Pairing of 23 active electrons in levels of a periodic 4×4 tight-binding lattice: quasi-spin bounds

The model keeps five levels at ε = 0, 2, 4, 6, 8 (in model units), with room for 1, 4, 6, 4, 1 time-reversed pairs. Of the 23 electrons, one in level 4 stays unpaired (seniority 1), and its fixed energy 6 is left out. With p_j pairs in level j, and S₊ = Σ S_j₊ creating a pair in any state,
H = 4 p₂ + 8 p₃ + 12 p₄ + 16 p₅ − G S₊S₋, G = 1.5.
Bound the lowest energy E in this sector.

Bounds are rounded outwards (lower ones down, upper ones up), and the terms that go into them to the safe side. Gaps come from the printed numbers, unless stated otherwise.

Blocking leaves Ω = 1, 4, 6, 3, 1 places for 11 pairs. The levels are quasi-spins 1/2, 2, 3, 3/2, 1/2, with S_j₊S_j₋ = p_j(Ω_j − p_j + 1). The Fermi sea p = (1, 4, 6, 0, 0) gives E ≤ 64 − 1.5·(1·1 + 4·1 + 6·1) = 47.5. The total quasi-spin is ≤ 15/2, so its Casimir gives S₊S₋ ≤ 11·5 = 55 and E ≥ 64 − 1.5·55 = −18.5. The state φ that attains 55 fills each level to 11/15, and has energy (11/15)·116 − 82.5 ≤ 2.6.

Cauchy–Schwarz. Here the hole ordering S₊S₋ = S₋S₊ + 7 does better. With weights w = 0.054, 0.255, 0.329, 0.232, 0.13 of sum 1, S₋S₊ ≤ Σ S_j₋S_j₊/w_j, so H ≥ Σ f_j(p_j) − 10.5 with convex f_j:
f₁ = −(1.5/0.054)(p + 1)(1 − p), increments 27.8
f₂ = 4 p − (1.5/0.255)(p + 1)(4 − p), increments −7.8, 4.0, 15.8, 27.5
f₃ = 8 p − (1.5/0.329)(p + 1)(6 − p), increments −10.2, −1.1, 8.0, 17.1, 26.2, 35.4
f₄ = 12 p − (1.5/0.232)(p + 1)(3 − p), increments 5.5, 18.5, 31.4
f₅ = 16 p − (1.5/0.13)(p + 1)(1 − p), increments 27.5
The 11 smallest increments end at 27.5 (next: 27.5) and give p = (0, 4, 5, 2, 0), so E ≥ −27.78 + 16 + 12.64 + 4.6 − 11.54 − 10.5 ≥ −16.6.

Pair vibrations (RPA). Close the lowest three levels, with eleven pairs and energy 64. Let b = S_j₋/√Ω_j above and S_j₊/√Ω_j below. Then b†b is at most the number of excitations and [b, b†] ≤ 1, so Bogoliubov's sum of squares for true bosons, if stable, still bounds H from below. Give the bosons the coupling 0.18, and bound the other 1.32 of G by the Casimir. The modes solve
1/z + 4/(z − 4) + 6/(z − 8) + 3/(12 − z) + 1/(16 − z) = 1/0.18.
At z = 9.88 the left side is at most 0.102 + 0.681 + 3.192 + 1.416 + 0.164 < 1/0.18, so this chemical potential is stable, and the roots below that are ≤ 0.15, 4.61 and 9.88. Their shifts from the closed levels give the zero-point energy, so E ≥ 64 − (0.15 − 0) − (4.61 − 4) − (9.88 − 8) − 1.32·55 ≥ −11.3.

Two-level pieces. Write H as a sum of four pieces, each with one step of the spectrum and a share of G, so that E is at least the sum of their minima. With q pairs above level k, a piece is tridiagonal in q, for two quasi-spins that Perron–Frobenius makes maximal.
k | piece | quasi-spins | q | lowest ≥
1 | 4 q − 0.09 S₊S₋ | 1/2, 7 | 10 to 11 | 35.33
2 | 4 q − 0.48 S₊S₋ | 5/2, 5 | 6 to 10 | 1.55
3 | 4 q − 0.585 S₊S₋ | 11/2, 2 | 0 to 4 | −21.69
4 | 4 q − 0.345 S₊S₋ | 7, 1/2 | 0 to 1 | −16.81
Piece 1 has diagonal (35.41, 40.04) and off-diagonal −0.09·(√44). Shifted by −35.33, its pivots are 0.0800, 0.26 > 0.
Piece 2 has diagonal (7.2, 10.72, 16.16, 23.52, 32.8) and off-diagonal −0.48·(√140, √192, √162, √80). Shifted by −1.55, its pivots are 5.65, 3.46, 1.83, 1.56, 19 > 0.
Piece 4 has diagonal (−15.18, −13.595) and off-diagonal −0.345·(√44). Shifted by 16.81, its pivots are 1.63, 0.0021 > 0.
Summing all four, E ≥ −1.62.

Barta. No off-diagonal element of H is positive, so E is at least the least local energy Hψ/ψ of any ψ > 0. With the amplitude Π x_j^p_j on each placement of the 11 pairs, Hψ/ψ = Σ 2ε_j p_j − G[11 + (Σ p_j/x_j)(Σ (Ω_j − p_j) x_j)]. For x = 1, 0.868, 0.739, 0.605, 0.503, the five lowest of the 40 fillings p and the highest are
(1, 4, 6, 0, 0): 64 − 1.5·(11 + 13.728·2.318) ≥ −0.24
(1, 4, 3, 3, 0): 76 − 1.5·(11 + 14.627·2.72) ≥ −0.18
(0, 1, 6, 3, 1): 104 − 1.5·(11 + 16.218·3.604) ≥ −0.18
(1, 0, 6, 3, 1): 100 − 1.5·(11 + 16.066·3.472) ≥ −0.18
(1, 4, 2, 3, 1): 84 − 1.5·(11 + 15.2615·2.956) ≥ −0.17
(0, 4, 6, 0, 1): 80 − 1.5·(11 + 14.716·2.815) ≥ 1.36
So E ≥ −0.24.

The projected BCS state (S₁₊ + 0.86 S₂₊ + 0.72 S₃₊ + 0.6 S₄₊ + 0.49 S₅₊)¹¹|blocked⟩/11! has a squared norm of about 1.42, the t¹¹ coefficient of (1 + t) (1 + 0.7396 t)⁴ (1 + 0.5184 t)⁶ (1 + 0.36 t)³ (1 + 0.2401 t). It has ⟨p⟩ ≈ 0.849, 3.22, 4.42, 1.96, 0.549 and, from unrounded values, Σ 2ε_j⟨p_j⟩ ≤ 80.5877 and ⟨S₊S₋⟩ ≥ 53.50482, so E ≤ 80.5877 − 1.5·53.50482 ≤ 0.331. Barta's least and greatest local energies Hψ/ψ for a converged ψ > 0 (40 components, 20 ms) give 0.328 ≤ E ≤ 0.329, with ⟨p⟩ ≈ 0.849, 3.21, 4.43, 1.96, 0.549. That upper bound is a gain of 47.171 on the sea, of which this projected state misses 0.0042%.

The column G = 1.5 gives the gap from each lower bound above to 0.329, as a share of that gain. The other two use their own gains, and retuned, unrounded bounds.
method | G = 0.375 | G = 1.5 | G = 6 | time
Casimir | 356% | 40% | 8.4% | <1 ms
Cauchy–Schwarz | 128% | 36% | 25% | 80 ms
bosons | 152% | 25% | 5.4% | 0.1 s
two-level pieces | 65% | 4.1% | 0.23% | 60 ms
Barta | 36% | 1.2% | 0.055% | 30 ms